Free energy of the Ising antiferromagnet on the medial martini lattice with two types of bond

The infinite medial martini lattice has sites A to F in each cell (x,y). With a bare letter meaning cell 0, the bonds of type 1 are the translates of A–B, A–C, A–E(1,−1), A–F(0,−1), B–E, C–F, D–E, D–F and E–F(−1,0); those of type 2 are the translates of B–C, B–D and C–D. Each site has a spin + or −, and δᵢⱼ is 1 for equal spins and 0 otherwise. The Boltzmann weight has a factor (1/3)^δᵢⱼ for each bond of type 1 and (1/2)^δᵢⱼ for each bond of type 2. Up to a shift of the energy's zero, that is H = −ΣJσᵢσⱼ with βJ₁ = −0.549 and βJ₂ = −0.347. Z sums these weights on a box of N sites with free boundaries. Bound p = lim (ln Z)/N, which is −βf per site.

Bounds are rounded outwards (lower ones down, upper ones up). Gaps and percentages come from the printed numbers.

Label sublattices by x − y mod 3, and give the states +, − independent probabilities (8/11, 3/11) on A₀, A₂, E₀, E₂, F₀ and F₂; (1/9, 8/9) on A₁, E₁ and F₁; (4/11, 7/11) on B₀, B₂, C₀, C₂, D₀ and D₂; (3/4, 1/4) on B₁, C₁ and D₁. By Gibbs–Bogoliubov, p is at least any state's entropy plus its mean log weight, here 0.5657 + 0.6022 ln(1/3) + 0.2832 ln(1/2), so p ≥ −0.2922.

Order the sites by y, then x, then letter, and write the weight as a product of one factor W per site, which depends on that site and on a few earlier ones, its shield. Summing over the last site turns its W into a number R(shield), and so on backwards, so each site multiplies Z by between min R and max R. Moving a positive factor from some sites in one W to their translates in another leaves p unchanged, and can make R more even. Each site is numbered 0, and its shield 1, 2, … is the first k of its list, but always includes those before the semicolon, with which it interacts.
A: E(1,−1), F(0,−1); F(−1,0), E(2,−1), F(1,−1), E(3,−1), F(2,−1), E(−1,0), F(−2,0), E(4,−1)
B: A; F(−1,0), E(2,−1), F(1,−1), E(−1,0), F(−2,0), E(3,−1), F(2,−1), E(−2,0), F(−3,0)
C: B, A; F(−1,0), E(2,−1), F(1,−1), E(3,−1), F(2,−1), E(−1,0), F(−2,0), E(4,−1)
D: C, B; F(−1,0), E(2,−1), F(1,−1), E(3,−1), F(2,−1), E(−1,0), F(−2,0), E(4,−1)
E: D, B, F(−1,0); E(−1,0), F(−2,0), C, E(−2,0), F(−3,0), E(2,−1), F(1,−1)
F: D, C; E(2,−1), F(1,−1), E(3,−1), F(2,−1), E, F(−1,0), E(4,−1), F(3,−1)
Shield states are listed up to reversing all spins.

With nothing moved, only the sites that interact with site 0 matter.
A: W = (1/3)^(δ₀₁ + δ₀₂), so R(++) = 1/9 + 1 = 10/9, R(+−) = 2×1/3 = 2/3.
B: W = (1/3)^δ₀₁, and R = 1/3 + 1 = 4/3 always.
C: W = (1/3)^δ₀₂ · (1/2)^δ₀₁, so R(++) = 1/6 + 1 = 7/6, R(+−) = 1/2 + 1/3 = 5/6.
D: W = (1/2)^(δ₀₁ + δ₀₂), so R(++) = 1/4 + 1 = 5/4, R(+−) = 2×1/2 = 1.
E: W = (1/3)^(δ₀₁ + δ₀₂ + δ₀₃), so R(+++) = 1/27 + 1 = 28/27, R(++−) = R(+−+) = R(+−−) = 1/9 + 1/3 = 4/9.
F: W = (1/3)^(δ₀₁ + δ₀₂), so R(++) = 1/9 + 1 = 10/9, R(+−) = 2×1/3 = 2/3.
Hence 2/3 × 4/3 × 5/6 × 1 × 4/9 × 2/3 ≤ e^(6p) ≤ 10/9 × 4/3 × 7/6 × 5/4 × 28/27 × 10/9, and −0.253 ≤ p ≤ 0.153.

At k = 1, move factors from 1,2 of A to 0,3 of E; 1,2 of C to 0,1 of B; 1,2 of E to 0,2 of D and 1,2 of F to 0,1 of D.
A: W = (1/3)^(δ₀₁ + δ₀₂) · (3/5)^δ₁₂, and R = 1/15 + 3/5 = 2/3 always.
B: W = (1/3)^δ₀₁ · (7/5)^δ₀₁, and R = 7/15 + 1 = 22/15 always.
C: W = (1/3)^δ₀₂ · (1/2)^δ₀₁ · (5/7)^δ₁₂, and R = 5/42 + 5/7 = 5/6 always.
D: W = (1/2)^δ₀₁ · (5/3)^δ₀₁, and R = 5/6 + 1 = 11/6 always.
E: W = (1/3)^(δ₀₁ + δ₀₂ + δ₀₃) · (5/3)^δ₀₃ · (1/2)^δ₁₂, so R(+++) = 5/162 + 1/2 = 43/81, R(++−) = 1/18 + 5/18 = 1/3, R(+−+) = R(+−−) = 5/27 + 1/3 = 14/27.
F: W = (1/3)^(δ₀₁ + δ₀₂) · (3/5)^δ₁₂, and R = 1/15 + 3/5 = 2/3 always.
Hence 2/3 × 22/15 × 5/6 × 11/6 × 1/3 × 2/3 ≤ e^(6p) ≤ 2/3 × 22/15 × 5/6 × 11/6 × 43/81 × 2/3, and −0.184 ≤ p ≤ −0.106.

At k = 2, move factors from 1,2 of A to 0,3 of E; 1,2 of C to 0,1 of B; 2,3 of E to 0,2 of B; 1,2 of E to 0,2 of D and 1,2 of F to 0,1 of D.
A: W = (1/3)^(δ₀₁ + δ₀₂) · (3/5)^δ₁₂, and R = 1/15 + 3/5 = 2/3 always.
B: W = (1/3)^δ₀₁ · (7/5)^δ₀₁ · (5/4)^δ₀₂, so R(++) = 7/12 + 1 = 19/12, R(+−) = 7/15 + 5/4 = 103/60.
C: W = (1/3)^δ₀₂ · (1/2)^δ₀₁ · (5/7)^δ₁₂, and R = 5/42 + 5/7 = 5/6 always.
D: W = (1/2)^(δ₀₁ + δ₀₂) · (5/3)^(δ₀₁ + δ₀₂), so R(++) = 25/36 + 1 = 61/36, R(+−) = 2×5/6 = 5/3.
E: W = (1/3)^(δ₀₁ + δ₀₂ + δ₀₃) · (5/3)^(δ₀₃ − δ₁₂) · (4/5)^δ₂₃, so R(+++) = 4/135 + 12/25 = 344/675, R(++−) = 1/15 + 1/3 = 2/5, R(+−+) = 5/27 + 1/3 = 14/27, R(+−−) = 4/15 + 4/27 = 56/135.
F: W = (1/3)^(δ₀₁ + δ₀₂) · (3/5)^δ₁₂, and R = 1/15 + 3/5 = 2/3 always.
Hence 2/3 × 19/12 × 5/6 × 5/3 × 2/5 × 2/3 ≤ e^(6p) ≤ 2/3 × 103/60 × 5/6 × 61/36 × 14/27 × 2/3, and −0.157 ≤ p ≤ −0.097.

Next, arbitrary moved factors are optimized for each side separately, the lower one by a local search. The upper bound is then the Markov entropy decomposition, which replaces the entropy per site by that of a site given its shield. Gaps are relative to Δ = p + 0.3041, the gain over uniformly random states, which is 0.179 at the midpoint of the best bounds.
k | shield states | p ≥ | p ≤ | gap/Δ | time
1 | 13 | −0.144 | −0.108 | 20% | 0.08 s
2 | 14 | −0.144 | −0.108 | 20% | 0.07 s
3 | 24 | −0.1265 | −0.1232 | 1.8% | 0.08 s
4 | 48 | −0.1258 | −0.1237 | 1.2% | 0.1 s
6 | 192 | −0.12490 | −0.12466 | 0.13% | 0.1 s
8 | 768 | −0.124826 | −0.124743 | 0.046% | 0.4 s
10 | 3,072 | −0.1247883 | −0.1247807 | 0.0042% | 9 s

The Bethe approximation, −0.0589, lies 37% of Δ above the best upper bound. At k = 6, the upper bound is 0.153 with nothing moved, no better with one-site factors, −0.12465 with pairs, no better with triples and −0.12466 with four-site factors, as with all factors.

The local distribution that attains the k = 10 upper bound has, uncertified, ⟨δᵢⱼ⟩ = 0.330 on type 1 and ⟨δᵢⱼ⟩ = 0.459 on type 2, against 0.401 and 0.566 in the product state. With the weight (1/2)^(δᵢⱼ) changed to w^(δᵢⱼ), w = 50/101 gives p ≤ −0.1270574 and w = 101/200 gives p ≤ −0.1224940. As p is convex in ln w, with slope (1/2)⟨δᵢⱼ⟩ on type 2, chords to p ≥ −0.1247883 prove 0.4560 ≤ ⟨δᵢⱼ⟩ ≤ 0.4612, averaged over bonds of type 2.